Pairing of 18 active spin-½ atoms in shells of an isotropic three-dimensional trap: quasi-spin bounds

Above one frozen level, the model keeps four levels at ε = 0, 1, 2, 3 (in model units), with room for 3, 6, 10, 15 time-reversed pairs. Of the 18 spin-½ atoms, one in level 1 and one in level 3 stay unpaired (seniority 2), and their fixed energy 2 is left out. With p_j pairs in level j, and S₊ = Σ S_j₊ creating a pair in any state,
H = 2 p₂ + 4 p₃ + 6 p₄ − G S₊S₋, G = 0.5.
Bound the lowest energy E in this sector.

Bounds are rounded outwards (lower ones down, upper ones up), and the terms that go into them to the safe side. Gaps come from the printed numbers, unless stated otherwise.

Blocking leaves Ω = 2, 6, 9, 15 places for 8 pairs. The levels are quasi-spins 1, 3, 9/2, 15/2, with S_j₊S_j₋ = p_j(Ω_j − p_j + 1). The Fermi sea p = (2, 6, 0, 0) gives E ≤ 12 − 0.5·(2·1 + 6·1) = 8. The total quasi-spin is ≤ 16, so its Casimir gives S₊S₋ ≤ 8·25 = 200 and E ≥ 12 − 0.5·200 = −88. The state φ that attains 200 fills each level to 1/4, and has energy (1/4)·138 − 100 ≤ −65.5.

Pair vibrations (RPA). Close the lowest two levels, with eight pairs and energy 12. Let b = S_j₋/√Ω_j above and S_j₊/√Ω_j below. Then b†b is at most the number of excitations and [b, b†] ≤ 1, so Bogoliubov's sum of squares for true bosons, if stable, still bounds H from below. Give the bosons the coupling 0.049, and bound the other 0.451 of G by the Casimir. The modes solve
2/z + 6/(z − 2) + 9/(4 − z) + 15/(6 − z) = 1/0.049.
At z = 2.8 the left side is at most 0.715 + 7.500 + 7.500 + 4.688 < 1/0.049, so this chemical potential is stable, and the roots below that are ≤ 0.11 and 2.8. Their shifts from the closed levels give the zero-point energy, so E ≥ 12 − (0.11 − 0) − (2.8 − 2) − 0.451·200 ≥ −79.2.

Schur complement. The state φ draws 8 of 32 places without replacement, so its energy variance is (8·24/31)·[708/32 − (138/32)²] ≤ 21.85. Orthogonal to φ the quasi-spin is ≤ 15, so S₊S₋ ≤ 7·24 and H ≥ 12 − 0.5·168 = −72. The lower root of (−65.5 − E)(−72 − E) = 21.85 gives E ≥ −74.5.

Two-level pieces. Write H as a sum of three pieces, each with one step of the spectrum and a share of G, so that E is at least the sum of their minima. With q pairs above level k, a piece is tridiagonal in q, for two quasi-spins that Perron–Frobenius makes maximal.
k | piece | quasi-spins | q | lowest ≥
1 | 2 q − 0.115 S₊S₋ | 1, 15 | 6 to 8 | −8.489
2 | 2 q − 0.19 S₊S₋ | 4, 12 | 0 to 8 | −26.828
3 | 2 q − 0.195 S₊S₋ | 17/2, 15/2 | 0 to 8 | −32.472
Piece 1 has diagonal (−5.48, −5.55, −5.16) and off-diagonal −0.115·(√336, √368). Shifted by 8.489, its pivots are 3.01, 1.46, 0.00066 > 0.
Summing all three, E ≥ −67.79.

Barta. No off-diagonal element of H is positive, so E is at least the least local energy Hψ/ψ of any ψ > 0. With the amplitude Π x_j^p_j on each placement of the 8 pairs, Hψ/ψ = Σ 2ε_j p_j − G[8 + (Σ p_j/x_j)(Σ (Ω_j − p_j) x_j)]. For x = 1, 0.876, 0.763, 0.678, the five lowest of the 105 fillings p and the highest are
(2, 6, 0, 0): 12 − 0.5·(8 + 8.84932·17.037) ≥ −67.383
(2, 0, 6, 0): 24 − 0.5·(8 + 9.8637·17.715) ≥ −67.368
(0, 0, 8, 0): 32 − 0.5·(8 + 10.485·18.189) ≥ −67.356
(2, 5, 1, 0): 14 − 0.5·(8 + 9.0184·17.15) ≥ −67.333
(1, 0, 7, 0): 28 − 0.5·(8 + 10.17432·17.952) ≥ −67.325
(0, 5, 0, 3): 28 − 0.5·(8 + 10.13255·17.879) ≥ −66.580
So E ≥ −67.383.

The projected BCS state (S₁₊ + 0.87 S₂₊ + 0.76 S₃₊ + 0.68 S₄₊)⁸|blocked⟩/8! has a squared norm of about 133318, the t⁸ coefficient of (1 + t)² (1 + 0.7569 t)⁶ (1 + 0.5776 t)⁹ (1 + 0.4624 t)¹⁵. It has ⟨p⟩ ≈ 0.744, 1.84, 2.26, 3.16 and, from unrounded values, Σ 2ε_j⟨p_j⟩ ≤ 31.6503 and ⟨S₊S₋⟩ ≥ 197.1496, so E ≤ 31.6503 − 0.5·197.1496 ≤ −66.924. Barta's least and greatest local energies Hψ/ψ for a converged ψ > 0 (105 components, 10 ms) give −66.927 ≤ E ≤ −66.926, with ⟨p⟩ ≈ 0.744, 1.85, 2.28, 3.13. That upper bound is a gain of 74.926 on the sea, of which this projected state misses 0.0027%.

The column G = 0.5 gives the gap from each lower bound above to −66.926, as a share of that gain. The other two use their own gains, and retuned, unrounded bounds.
method | G = 0.125 | G = 0.5 | G = 2 | time
Casimir | 219% | 28% | 6.1% | <1 ms
bosons | 101% | 16% | 3.7% | 40 ms
Schur | 180% | 10% | 0.048% | <1 ms
two-level pieces | 33% | 1.2% | 0.055% | 20 ms
Barta | 21% | 0.61% | 0.027% | 20 ms